Slowest relaxation of a stirred mixture of 4 species

N particles react by
2A ⇌ A + D, k = 1 forward, 1 back
A + B ⇌ 2B, k = 2 forward, 4 back
A + B ⇌ 2D, k = 4 forward, 2 back
A + C ⇌ C + D, k = 1 forward, 1 back
A + D ⇌ 2C, k = 2 forward, 8 back
2B ⇌ C + D, k = 2 forward, 1 back
at rates k·nn′/N, or k·n(n − 1)/N for like reactants. Bound the master equation's least nonzero decay rate Δ, over all compositions, as N → ∞.

All bounds are rounded outwards (lower ones down, upper ones up). The percentage width comes from the printed bounds.

Write dp/dt = −Hp/N. Detailed balance holds at A:B:C:D = 2:1:1:2, so H is similar to a sum of positive terms hᵢⱼ, one for each pair of particles. Two particles: H = [[2,−1,0], [−2,3,−16], [0,−2,16]] on AA,AD,CC; H = [[6,0,−8,0,−4], [0,1,0,−1,0], [−2,0,12,−1,0], [0,−1,−4,2,0], [−4,0,0,0,4]] on AB,AC,BB,CD,DD; and H = 0 on any other pair. So a pair term has norm at most 18.133.

Upper bounds. The fractions obey a′ = −a² − 6ab − ac − ad + 4b² + 8c² + cd + 2d², b′ = −2ab − 8b² + 2cd + 2d², c′ = 4ad + 2b² − 16c² − cd, d′ = a² + 8ab + ac − 3ad + 2b² + 8c² − 2cd − 4d². Near an equilibrium, linear observables are eigenfunctions up to an error of order 1/√N, so each nonzero eigenvalue x of the linearized dynamics is at least Δ. Its matrix is minus the Jacobian. For example, by composition A:B:C:D,
2:1:1:2 has [[13,4,−16,−7], [2,20,−4,−10], [−8,−4,34,−7], [−7,−20,−14,24]]/6, x(36x³ − 546x² + 2491x − 3028) = 0, so Δ ≤ 1.925.

Lower bounds. H² sums products of pair terms that coincide (≥ 0), share one particle (T) or are disjoint (R ≥ 0). If T + tR ≥ κH for n particles and some fixed t, averaging over the n-subsets of N particles gives T + tR(n − 3)/(N − 3) ≥ κH(N − 2)/(n − 2). For large N the left side is at most H², so Δ ≥ κ/(n − 2).

Lower bounds on Δ as n grows. Knabe's version uses only the n-particle gap ε and the pair term's norm, and the other columns are κ/(n − 2):
n | largest matrix | gap ε of H ≥ | Knabe (ε − 18.133)/(n − 2) | t = 0 | t = 1 | t = 100 | seconds
3 | 20 | 0.6564 | none | fails (≈ −7.5) | fails (≈ −7.5) | fails (≈ −7.5) | 0.02
4 | 35 | 1.413 | none | fails (≈ −3.1) | fails (≈ −2.1) | fails (≈ −1.2) | 0.02
5 | 56 | 2.394 | none | fails (≈ −1.5) | fails (≈ −0.79) | 1.68 | 0.02
7 | 120 | 5.113 | none | fails (≈ −0.37) | 0.0469 | 1.843 | 0.06
10 | 286 | 11.1 | none | 0.0836 | 0.580 | 1.884 | 0.4

So 1.884 ≤ Δ ≤ 1.925, a width of 2.1% of the upper bound. A worst state (uncertified) at n = 10, t = 100 has mean composition 35:19:15:31%, against 33:17:17:33% for the best equilibrium above.